Lower bounds from spin-reflection positivity for a C₁₂H₁₂ non-Kekulé diradical with one octagon in the Pariser–Parr–Pople model

The molecule is C₁₂H₁₂, with the SMILES [CH2]C1=CC(=C)C([CH2])=CC(=C)C=C1. Its 12 carbons, numbered in that order, have one π orbital each, and the 12 bonds are 1–2–3–4–5, 6–7, 8–9–10, 11–12, 2–12, 4–6, 6–8 and 9–11. The Hamiltonian is H = −t Σ hᵢⱼ + U Σ nᵢ↑nᵢ↓ + Σ Vᵢⱼ(nᵢ − 1)(nⱼ − 1), where hᵢⱼ = Σσ (c†ᵢσ cⱼσ + h.c.) hops along a bond. Here t = 2.4 eV and U = 11.26 eV. The geometry is idealized as flat, with bonds of 1.4 Å, regular rings and radial bonds from the rings. The last sum has each pair of atoms once. At r Å apart, Vᵢⱼ is Ohno's form U/√(1 + (Ur/14.4)²) rounded to 0.01 eV, which at the shortest distances gives 7.59 eV at 1.40 Å, 5.42 eV at 2.33 Å and 5.17 eV at 2.472 Å.

E(M) is the lowest energy of this finite lattice model with 12 π electrons and Sᶻ = M, that is, with total spin at least M. We certify these energies and the spin gap.

Bounds are rounded outwards (lower ones down, upper ones up), unless marked ≈. Differences and percentages come from the printed numbers, and errors marked < are rounded up.

Atoms 1, 3, 5, 6, 9 and 12 form one sublattice, against six in the other, and we start from half the difference, M = 0. Exchange particles and holes for the down spins, with a sign on one sublattice. A state becomes a 924×924 matrix W, indexed by the occupations a of six up electrons and b of six down holes. H acts as L(W) = TW + WT + D∘W, where T is the spinless hopping, ∘ multiplies entries, and D(a, b) = ½Σᵢⱼ Vᵢⱼ(aᵢ − bᵢ)(aⱼ − bⱼ) with Vᵢᵢ = 11.26 eV. Moving one electron from atom 1 to 2 costs D = 11.26 − 7.59 = 3.67 eV. The matrix V has no eigenvalue below 1.68 eV, so the cross term −a·Vb is minus a Gram matrix.

Replacing a Hermitian W by |W| can't raise that term and changes no other, so some lowest state has W₀ ⪰ 0 (Lieb). If W ≻ 0 and L(W) ⪰ eW, then E(0) tr(W₀W) = tr(W₀L(W)) ≥ e tr(W₀W). This matrix form of Barta's bound needs only 924×924 factorizations for 853,776 amplitudes. The Hückel levels are ±5.393, ±4.157 (twice), ±1.925, ±1.332 and 0 (twice) eV. W = 1 has L(W) = 2T, so the lowest six give e ≈ 2×(−16.964) = −33.928 eV. The best determinant found gives −22.72045 eV and a converged Lanczos vector −24.10297 eV. Errors below are measured from the latter, as shares of the correlation energy between the two, 1.38252 eV.

The matrix exp(−βT) is a projected spin-density-wave state, and multiplying its entries by exp(−gD), a Jastrow factor, keeps it positive (β and g are in 1/eV). With tr W² = 1 and δ = 10⁻⁷ added to the diagonal, the largest e and the Rayleigh quotient bracket E(0) (a dash is below −100):

β | g = 0 | g = 0.02 | g = 0.05 | g = 0.07 | g = 0.1
0.3 | [−36, −22.1] | [−26.8, −21.9] | [−26.1, −21.3] | [−26.4, −20.8] | [−27.0, −19.8]
0.5 | [–, −23.0] | [−72, −23.33] | [−27.8, −23.43] | [−25.2, −23.30] | [−25.8, −22.8]
0.7 | [–, −22.7] | [–, −23.29] | [−40, −23.73] | [−27.5, −23.81] | [−25.9, −23.66]
1.5 | [–, −21.8] | [–, −22.6] | [−70, −23.41] | [−50, −23.72] | [−39, −23.88]
3 | [–, −21.4] | [–, −22.3] | [–, −23.18] | [−96, −23.54] | [−96, −23.77]
10 | [–, −21.4] | [–, −22.2] | [–, −23.15] | [–, −23.52] | [–, −23.75]

The best lower bound here, at β = 0.5 and g = 0.07, errs by 79%, and the best upper bound, at β = 1.5 and g = 0.1, by 16%. The latter state's own lower bound is worse than that of W = 1. Lanczos vectors grown from W = 1 needn't be positive, so δ is tuned for their lower bounds.

steps | least eigenvalue of W | δ | E(0) ≥ | error | E(0) ≤ | error
4 | −0.03 | 0.1 | −29.10 | 361% | −19.797 | 311%
8 | −0.006 | 0.03 | −25.77 | 121% | −23.638 | 34%
12 | −0.004 | 0.1 | −27.85 | 271% | −24.041 | 4.5%
16 | −6×10⁻⁴ | 0.01 | −26.13 | 147% | −24.0956 | 0.53%
24 | −10⁻⁴ | 0.001 | −24.28 | 13% | −24.10288 | 0.0065%
32 | −6×10⁻⁶ | 10⁻⁴ | −24.137 | 2.5% | −24.10297 | <0.0008%

After 105 Lanczos steps, W's eigenvalues begin 0.636, 0.623, 0.161, 0.159 and 0.155. With δ = 10⁻⁷ it proves −24.10300 ≤ E(0) ≤ −24.10297 eV, in 14 s. Other sectors go the same way.

M | size of W | free electrons | E(M) ≥ | E(M) ≤ | E(M) − E(M − 1)
0 | 924 | −33.928 | −24.1030 | −24.1029 | –
1 | 792 | −33.928 | −24.0052 | −24.0051 | [0.0977, 0.0979]
2 | 495 | −31.264 | −22.2238 | −22.2237 | [1.7813, 1.7815]
3 | 220 | −27.414 | −19.4955 | −19.4954 | [2.7282, 2.7284]
4 | 66 | −19.100 | −13.5212 | −13.5211 | [5.9742, 5.9744]
5 | 12 | −10.786 | −7.1510 | −7.1509 | [6.3701, 6.3703]
6 | 1 | 0.000 | 0.0000 | 0.0000 | [7.1509, 7.1510]

So the ground state is a singlet, and the lowest state of higher spin is 0.0977 to 0.0979 eV above it, against 0.000 eV for free electrons.